The ¹S terms of f¹⁰ with contact repulsion: a test of Hund's first rule by pair counting

Ten spin-½ fermions occupy the 14 states of one l = 3 shell, without spin–orbit coupling. With n_λ the number of pairs of orbital angular momentum λ,
H = 100 n₀ + 27 n₂ + 18 n₄ + 23 n₆,
scaled and rounded from a contact repulsion. Bound E, the lowest of the two ¹S terms, and compare it with the term that Hund's rules pick.

Bounds are rounded outwards (lower ones down, upper ones up), and the distance to Hund's term up. Gaps and percentages come from the printed numbers.

Hund's term ⁵I occurs once and contains the determinant with m = 3, …, −3 up and m = 3, 2, 1 down. That has n₀ = 3/7, n₁ = 30/7, n₂ = 15/7, n₃ = 32/3, n₄ = 27/7, n₅ = 379/21 and n₆ = 39/7, so E(⁵I) ≈ 298.29.

Minimizing ⟨H⟩ over mean n_λ ≥ 0, under conditions that every state obeys, bounds E from below. Of the 45 pairs, spin 0 makes Y = n₁ + n₃ + n₅ = S(S + 1)/2 + 3·10·8/8 = 30 triplets. L = 0 fixes X = 2 n₁ + 6 n₂ + 12 n₃ + 20 n₄ + 30 n₅ + 42 n₆ at 0 + 10·8·12 = 960. So E ≥ 270.0, at n₃ = 40/3, n₄ = 15 and n₅ = 50/3. The squares of the charge and spin multipoles of rank k ≤ 6 can't be negative: G_k = 10 + 2 Σ R_k n_λ ≥ 0 and G′_k = 30 + 2 (Σ_(λ odd) − 3 Σ_(λ even)) R_k n_λ ≥ 0, with the 6j symbol R_k = 7(−1)^λ{3 3 λ; 3 3 k}. The four holes form pairs too. In a channel of w = 2λ + 1 (singlet) or 3(2λ + 1) (triplet) states, reordering the operators counts h_λ = n_λ + w(1 − 2·10/14) ≥ 0 of them, so n₀ ≥ 3/7, n₁ ≥ 27/7, n₂ ≥ 15/7, n₃ ≥ 9, n₄ ≥ 27/7, n₅ ≥ 99/7 and n₆ ≥ 39/7. With v particles unpaired (the seniority), the quasi-spin Casimir gives n₀ = (10 − v)(6 − v)/28. The levels divide into 1 with v = 0 and 1 with v = 4, so n₀ ≤ 15/7.

Each step imposes the violated condition that raises the bound most. Only the closest runners-up are named, and bounds come from the unrounded minima.
1. Imposing n₀ ≥ 3/7 gives E ≥ 305.1, at n₀ = 3/7, n₃ = 90/7, n₄ = 102/7 and n₅ = 120/7. In its place, G′₄ (which was −27) would give 303.4, n₆ ≥ 39/7 would give 297.8 and n₂ ≥ 15/7 would give 289.2.
2. G′₄ = 30 − (198 n₀ − 11 n₁ − 99 n₂ + 11 n₃ + 97 n₄ + 17 n₅ + 9 n₆)/33 is −28.5 there. Imposing G′₄ ≥ 0 gives E ≥ 340.9, at n₀ = 3/7, n₁ = 486/35, n₄ = 408/55, n₅ = 564/35 and n₆ ≈ 7.15. In its place, n₆ ≥ 39/7 would give 333.0, n₂ ≥ 15/7 would give 324.4 and G₂ (which was −22) would give 318.0.
3. Imposing n₃ ≥ 9 gives E ≥ 345.8, at n₀ = 3/7, n₁ = 621/70, n₃ = 9, n₄ = 354/55, n₅ = 849/70 and n₆ ≈ 8.14. In its place, G₃ (which was −16) would give 345.2.
4. Imposing n₂ ≥ 15/7 gives E ≥ 347.3, at n₀ = 3/7, n₁ = 351/70, n₂ = 15/7, n₃ = 9, n₄ ≈ 7.84, n₅ ≈ 15.99 and n₆ ≈ 4.59. In its place, G₆ (which was −5.0) would give 346.8.
5. Imposing n₆ ≥ 39/7 gives E ≥ 352.2, at n₀ = 3/7, n₂ = 15/7, n₃ = 18, n₄ = 48/7, n₅ = 12 and n₆ = 39/7. In its place, G₂ (which was −0.60) would give 348.1.
6. Imposing n₁ ≥ 27/7 gains nothing, but moves the minimum to n₀ = 3/7, n₁ = 27/7, n₂ = 15/7, n₃ = 12, n₄ = 48/7, n₅ = 99/7 and n₆ = 39/7.
Now all 19 hold. The linear program's multipliers give a certificate, in which no term after the first is negative in this sector. Using Σ n_λ = 45,
H = 2466/7 + 82 h₀ + 9 h₂ + 5 h₆ − 18 (Y − 30) ≥ 2466/7.

The best ¹S vector in 47 determinants, with n_λ ≈ 0.43, 6.22, 3.45, 9.00, 4.17, 14.78, 6.96, gives E ≤ 371.0. Its excess of 18.8 over 352.2 comes from the certificate's terms (multiplier times value in the unrounded state), led by 9·1.31 for h₂ (63%) and 5·1.38 for h₆ (37%). The linear program (3 ms) leaves a gap of 26% of 72.8, that vector's distance to ⁵I. For O cubic in the fermion operators, O†O + OO† ≥ 0 has no three-body part. These T1 and T2 conditions (70 ms) don't change the figure.
So 53.9 ≤ E − E(⁵I) ≤ 72.8. The ¹S terms obey Hund's first rule, as is proved from step 1 on.

Lower and upper bounds on the lowest term of each of these types, measured from ⁵I:
term | how many | linear program | + T1, T2 | at most
¹S | 2 | 53.9 | 53.9 | 72.8
¹D | 4 | 53.9 | 54.2 | 55.5
¹F | 1 | 53.9 | 54.7 | 63.3
¹G | 4 | 53.9 | 55.4 | 61.0
¹H | 2 | 53.9 | 56.3 | 64.2
¹I | 3 | 54.6 | 57.4 | 59.7
¹K | 1 | 56.2 | 58.7 | 64.2
¹L | 2 | 58.0 | 60.3 | 62.1
¹N | 1 | 66.7 | 66.7 | 66.9